Stretching zero-point energy of dichloro(methyl)borane

Consider the 6 bonds of dichloro(methyl)borane (SMILES CB(Cl)Cl), leaving out all other motion: 1 is B–Cl (1.767 Å, a = 1.65 Å⁻¹); 2 is C–B (1.562 Å, a = 1.65 Å⁻¹); 3 is B–Cl (1.764 Å, a = 1.65 Å⁻¹); 4 and 5 are C–H (1.104 Å, a = 1.92 Å⁻¹); 6 is C–H (1.099 Å, a = 1.92 Å⁻¹). With Δrᵢ a bond's extension and aᵢ its Morse parameter, let xᵢ = aᵢΔrᵢ ∈ ℝ, pᵢ = −i∂/∂xᵢ and yᵢ = 1 − exp(−xᵢ). Wilson's kinetic matrix and B3LYP/def2-SVP force constants, rounded and without couplings under 0.4%, give symmetric matrices g and f. In cm⁻¹, H = p·gp + y·fy, with

p·gp = 5.48(p₁² + p₃²) + 7.99p₂² + 66.8(p₄² + p₅² + p₆²) − 4.2p₁p₂ − 3.9p₁p₃ − 4.4p₂p₃ − 3(p₂p₄ + p₂p₅) − 3.6p₂p₆ − 2.8p₄p₅ − 3.4(p₄p₆ + p₅p₆),
y·fy = 32700y₁² + 37600y₂² + 33100y₃² + 35700(y₄² + y₅²) + 36800y₆² + 4800y₁y₂ + 7900y₁y₃ + 4300y₂y₃ + 650(y₂y₄ + y₂y₅) + 310y₄y₅.

Bound its lowest eigenvalue E. All claims are about this model, not about experiment.

Bounds, including any figure marked "at least", are rounded outwards (lower ones down, upper ones up); within lower bounds, ε and d·η/2 are rounded up, and the bonds' energies down. The percentages below come from the printed numbers.

Uncoupled, each bond would be a Morse oscillator with energy √(gᵢᵢfᵢᵢ) − gᵢᵢ/4, in all 421.945 + 546.112 + 424.527 + 2·1527.567 + 1551.178 = 5998.896. Since |2gᵢⱼpᵢpⱼ| ≤ ε(gᵢᵢpᵢ² + gⱼⱼpⱼ²) for ε = |gᵢⱼ|/√(gᵢᵢgⱼⱼ), and likewise for f, paying for the cross terms leaves the shares (0.326, 0.141, 0.311, 0.888, 0.888, 0.87) of the gᵢᵢ and (0.81, 0.852, 0.818, 0.986, 0.986, 1) of the fᵢᵢ. So E ≥ 217.08 + 189.69 + 214.38 + 2·1430.16 + 1447.88 = 4929.35, and with one quantum in bond 2 the next level is at least 5307.05.

Completing a square with any vector field F(x) gives p·gp ≥ div F − F·g⁻¹F. Take F = N(y − η) for a matrix N with diagonal d, so that div F = Σdᵢ(1 − yᵢ), and put η = f⁻¹d/2. What remains is a quadratic form, and

E ≥ tr N − d·η/2 whenever f − Nᵀg⁻¹N ⪰ 0.

For N = diag(237.4, 273.9, 234.5, 1467.6, 1467.6, 1472) that matrix has the pivots 17000, 21800, 14600, 2790, 2300, 4.87, and E ≥ 5153 − 45.83. The choice N = √(gf) makes the matrix vanish. Its trace is half the sum of the harmonic frequencies 556.6, 927.3, 1146.6, 3033.1, 3113.9, 3166.2, which before their rounding is at least 5971.88. It has d = (395.18, 524.80, 397.23, 1543.70, 1543.70, 1567.27) and η = (0.00500, 0.00600, 0.00501, 0.0215, 0.0215, 0.0213), whose unrounded values give d·η/2 ≤ 53.40.

From above, take the product of exp(−bᵢ(1 − mᵢ)xᵢ + bᵢyᵢ), with b = (77.25, 68.6, 77.72, 23.12, 23.12, 23.47) and means ⟨y⟩ = m = (0.00536, 0.00627, 0.00539, 0.0215, 0.0215, 0.0213). Its energy is 2973.09 (kinetic) + 2972.85 (variances) + 53.93 (m·fm). Ritz's method multiplies it by polynomials in y. Each distance below is to the best opposite bound, 5918.48 or 5918.76, relative to the anharmonic correction 53.40.

method | bound | distance | time
N diagonal | ≥ 5107.17 | 1520% | 30 ms
N on bonds that meet (24 entries) | ≥ 5917.1 | 3.1% | 50 ms
N full (36 entries) | ≥ 5918.48 | 0.52% | 20 ms
degree 0 (1 function) | ≤ 5999.9 | 152% | 40 ms
degree 2 (28 functions) | ≤ 5928.0 | 18% | 40 ms
degree 4 (210 functions) | ≤ 5920.0 | 2.8% | 60 ms
degree 6 (924 functions) | ≤ 5918.91 | 0.81% | 70 ms
degree 8 (3003 functions) | ≤ 5918.76 | 0.52% | 100 ms

Temple's inequality cannot start, since 5307.05 is 612 below the trial energy. So 5918.48 ≤ E ≤ 5918.76 for dichloro(methyl)borane, and the uncoupled value is too high by at least 80.

Forcing some entries of N to zero, and maximizing its trace again, shows what the 5 kinds of pair with the largest |NᵢⱼNⱼᵢ| are worth; the loss is the fall in the lower bound. Couplings are relative to the geometric mean of the diagonal, and the correlation of the y's is the Ritz state's.

pairs | bonds | in g | in f | correlation | loss
(2,3) | C–B, B–Cl | −0.332 | 0.061 | −0.211 | 150
(1,2) | B–Cl, C–B | −0.317 | 0.068 | −0.208 | 140
(1,3) | B–Cl, B–Cl | −0.356 | 0.120 | −0.266 | 130
(2,6) | C–B, C–H | −0.078 | 0 | −0.035 | 43
(2,4) (2,5) | C–B, C–H | −0.065 | 0.009 | −0.034 | 45

For other masses, recalculate the full N, and the Ritz value at degree 8 with b and m adapted to the new g. A deuteron on bond 4 makes g₄₄ = 35.99 and 5514.24 ≤ E ≤ 5514.52. A deuteron on bond 6 makes g₆₆ = 35.99 and 5507.70 ≤ E ≤ 5507.97. In this model deuterium therefore prefers bond 6 (C–H), by at least 6.2 cm⁻¹.

Gaps and ratios use the printed bounds unless stated. Intermediate decimals and uncertified values are each rounded from full precision. The final lower bound is that of the full N, kept to eight decimals.